Boundary terms in a cluster bound for the extended Hubbard model on a chain with triangles and four sites per cell at n = 1

Spin-½ electrons move on an infinite one-dimensional lattice with sites A, B, C and D in each cell. Each cell's bonds, with the far end's cell offset in brackets, are of three types:
  α: A–B, C–D
  β: B–D, D–B(1)
  γ: B–B(1), D–D(1)
Coordination numbers are 1 for A and C, and 5 for B and D.

  H = Σ_bonds [−t T_ij + V q_i q_j] + Σ_sites (U/2) q_i²,

with T_ij = Σ_σ (c†_iσ c_jσ + h.c.) and q_i = n_i − 1. Here t = 1, V = 1.5 and U = 8. There is n = 1 electron per site, and e is the ground-state energy per site.

Take the cluster B0 D0 A1 B1 D1 B2, with sites numbered 1 to 6 in that order. Sites are named by position, so B1 is site B of cell 1. Which equalities between the means of equivalent operators raise its lower bound on e most, starting from equal weights?

Bounds are rounded outwards (lower ones down, upper ones up). Gaps and percentages come from the printed numbers.

Averaging a ground state over the lattice's symmetries keeps its energy and gives equivalent terms equal means. The equivalent sites are A ~ C and B ~ D. So if a cluster operator h has the same total coefficient, for each type of term, as one cell of H − μ Σ q_i, then 4e = ⟨h⟩, which is at least the lowest level λ of h over all sectors of particle number and Sᶻ. Each bound has its own best μ, and a cluster's means refer to a mixture of the lowest states of h with the right density. The cluster has the bonds α 34, β 12 24 45 56, γ 14 25 46. Equal weights give
  h = −2 T_34 − 0.5(T_12 + T_24 + T_45 + T_56) − (2/3)(T_14 + T_25 + T_46) + 8 q_3² + 1.6(q_1² + q_2² + q_4² + q_5² + q_6²) + 3 q_3 q_4 + 0.75(q_1 q_2 + q_2 q_4 + q_4 q_5 + q_5 q_6) + (q_1 q_4 + q_2 q_5 + q_4 q_6) − μ[2 q_3 + 0.4(q_1 + q_2 + q_4 + q_5 + q_6)],
and e ≥ −0.8044 at μ ≈ −0.13. The largest sector has 400 states. Some of the means that should agree are (uncertified)
  q_1² 0.119, q_2² 0.205, q_4² 0.238;
  T_12 0.968, T_24 0.201;
  q_1 q_2 −0.079, q_2 q_4 −0.012;
  T_14 0.369, T_25 1.005;
  q_1 q_4 −0.026, q_2 q_5 −0.106;
  q_1 −0.006, q_2 −0.011, q_4 0.035.

Upper bounds come from trial states. Uncorrelated sites, filled at random so as to minimize just the on-site terms, have energy 0. A Hartree–Fock state in a doubled cell (local spins up to 0.48, hardly any net spin) gives e ≤ −0.3615. Matrix-product states of bond dimension 16, 40 and 100 give e ≤ −0.4362, −0.4548 and −0.4601. A gap is the distance from a lower bound to −0.4601, relative to the energy 0.4601 gained over the uncorrelated sites.

If operators F and G are equivalent in the lattice, a multiple of F − G may be added to h, and the best one forces ⟨F⟩ = ⟨G⟩. Below, operators are averaged over the permutations generated by (1 6)(2 5). We write S_i for the spin at i, Y_ij = Σ_σ (c†_iσ c_jσ + h.c.)(n_i,−σ − n_j,−σ)², S_ij = ½ c†_i σ c_j + h.c. (σ being the Pauli matrices) and R_kij = c†_k↑ c†_k↓ (c_i↓ c_j↑ + c_j↓ c_i↑) + h.c. For the five types of operator whose means disagree most, among simple ones on up to three orbitals, imposing just the most violated relation gives
  T_12 − T_24, with mean 0.767: e ≥ −0.7668;
  Y_12 − Y_24, with mean 0.759: e ≥ −0.7640;
  T_25 − T_14, with mean 0.636: e ≥ −0.7856;
  Y_25 − Y_14, with mean 0.609: e ≥ −0.7856;
  S_2·S_4 − S_1·S_2, with mean 0.448: e ≥ −0.7672.
Each step below makes such trials and keeps the best, reoptimizing all coefficients. An arrow is a translation, and ~ another symmetry.
step | F | G | their sites | ⟨F⟩, ⟨G⟩ before | both after | lower bound | its rise as a share of the starting gap
1 | Y_12 | Y_24 | B0 D0 ~ D0 B1 | 0.878, 0.119 | 0.186 | −0.7640 | 12%
2 | q_4² | q_1² | B1 → B0 | 0.252, 0.052 | 0.185 | −0.6635 | 29%
3 | Y_25 | Y_14 | D0 D1 ~ B0 B1 | 1.389, 0.244 | 0.453 | −0.5858 | 23%
4 | q_4² | q_2² | B1 ~ D0 | 0.224, 0.137 | 0.211 | −0.5724 | 3.9%
5 | R_215 | R_415 | D0 B0 D1 ~ B1 B0 D1 | 0.163, 0.064 | 0.068 | −0.5656 | 2.0%
6 | S_2·S_45 | S_4·S_12 | D0 B1 D1 ~ B1 B0 D0 | −0.065, −0.122 | −0.082 | −0.5623 | 1.0%
7 | T_12 | T_24 | B0 D0 ~ D0 B1 | 0.544, 0.435 | 0.457 | −0.5595 | 0.8%
8 | q_1 T_45 | q_2 T_56 | B0 B1 D1 ~ D0 D1 B2 | 0.130, 0.006 | 0.054 | −0.5553 | 1.2%
9 | T_25 | T_14 | D0 D1 ~ B0 B1 | 0.722, 0.628 | 0.636 | −0.5527 | 0.8%

Steps 1, 3, 5, 6 and 8 bring in operators that h did not contain. Rounded to three decimals, the final certificate, at μ = −0.021, adds to h
  0.57(Y_12 − Y_24) + 2.6(q_4² − q_1²) + 0.307(Y_25 − Y_14) + 1.479(q_4² − q_2²) + 0.265(R_215 − R_415) + 0.627(S_2·S_45 − S_4·S_12) + 0.252(T_12 − T_24) + 0.168(q_1 T_45 − q_2 T_56) + 0.224(T_25 − T_14).
With 0, 1, 2, … electrons the lowest levels are about 24.92, 11.12, 2.87, −0.44, −1.81, −2.177, −2.211, −2.12, −1.54, −0.05, 3.10, 11.29, 25.08. The proved minimum gives e ≥ −2.2112/4 = −0.5528. A separate certificate, not shown, has less rounded coefficients, and its own minimum over all particle numbers gives −0.5527.

Optimizing the weights of H's terms imposes 8 relations and gives −0.5443. Whole families, with P_ij = c†_i↑ c†_i↓ c_j↓ c_j↑ + h.c. and X_ij = Σ_σ (c†_iσ c_jσ + h.c.)(n_i,−σ − ½), add to that:
family | more relations | lower bound | share of that gap closed
+ S_k·S_ij | 6 | −0.5253 | 23%
+ q_k² T_ij | 6 | −0.5381 | 7.4%
+ X_ij | 6 | −0.5405 | 4.5%
+ q_k² S_i·S_j | 6 | −0.5416 | 3.2%
+ q_i q_j² | 6 | −0.5417 | 3.1%
+ q_k S_i·S_j | 6 | −0.5420 | 2.7%
+ q_i² q_j² | 2 | −0.5422 | 2.5%
+ q_k T_ij | 6 | −0.5423 | 2.4%
+ R_kij | 6 | −0.5425 | 2.1%
+ Y_ij | 2 | −0.5427 | 1.9%
+ S_i·S_j | 2 | −0.5434 | 1.1%
+ q_k q_i q_j | 2 | −0.5441 | 0.2%
+ P_ij | 2 | −0.5442 | 0.1%
+ the families on up to two orbitals together | 20 | −0.5362 | 10%
+ the families on up to three orbitals together | 58 | −0.5152 | 35%
The first eight families' largest mismatches at the optimized weights are S_2·S_15 0.012 against S_4·S_15 −0.141; q_1² T_45 0.142 against q_2² T_56 0.061; X_21 0.071 against X_12 −0.051; q_2² S_5·S_6 −0.007 against q_1² S_4·S_5 −0.029; q_2 q_1² 0.002 against q_1 q_2² −0.025; q_2 S_5·S_6 −0.001 against q_1 S_4·S_5 −0.016; q_1² q_2² 0.075 against q_2² q_4² 0.053; q_1 T_45 0.067 against q_2 T_56 0.037.
The last row took 3 s from a warm start, and the nine chosen relations reach 87% of its gain over their starting point.

The gap 0.0551 of the best bound splits among the terms of H by the difference of their uncertified means:
term | coefficient per site | mean in the bound | in the best trial state | part of the gap
q_i² on A and C | 2 | 0.0694 | 0.0725 | 0.006
q_i² on B and D | 2 | 0.1962 | 0.1582 | −0.076
T_ij on α bonds | −0.5 | 0.8233 | 0.9321 | −0.054
q_i q_j on α bonds | 0.75 | −0.0547 | −0.0634 | −0.007
T_ij on β bonds | −0.5 | 0.4303 | 0.3541 | 0.038
q_i q_j on β bonds | 0.75 | −0.0295 | −0.0219 | 0.006
T_ij on γ bonds | −0.5 | 0.6454 | 0.3925 | 0.126
q_i q_j on γ bonds | 0.75 | −0.0448 | −0.0241 | 0.016

Result: −0.5152 ≤ e ≤ −0.4601, a gap of 12%. The lower bound comes from adding the families on up to three orbitals together, by a separate certificate that is not shown. The best mean-field energy found, −0.3615, is too high by 0.0986 to 0.1537.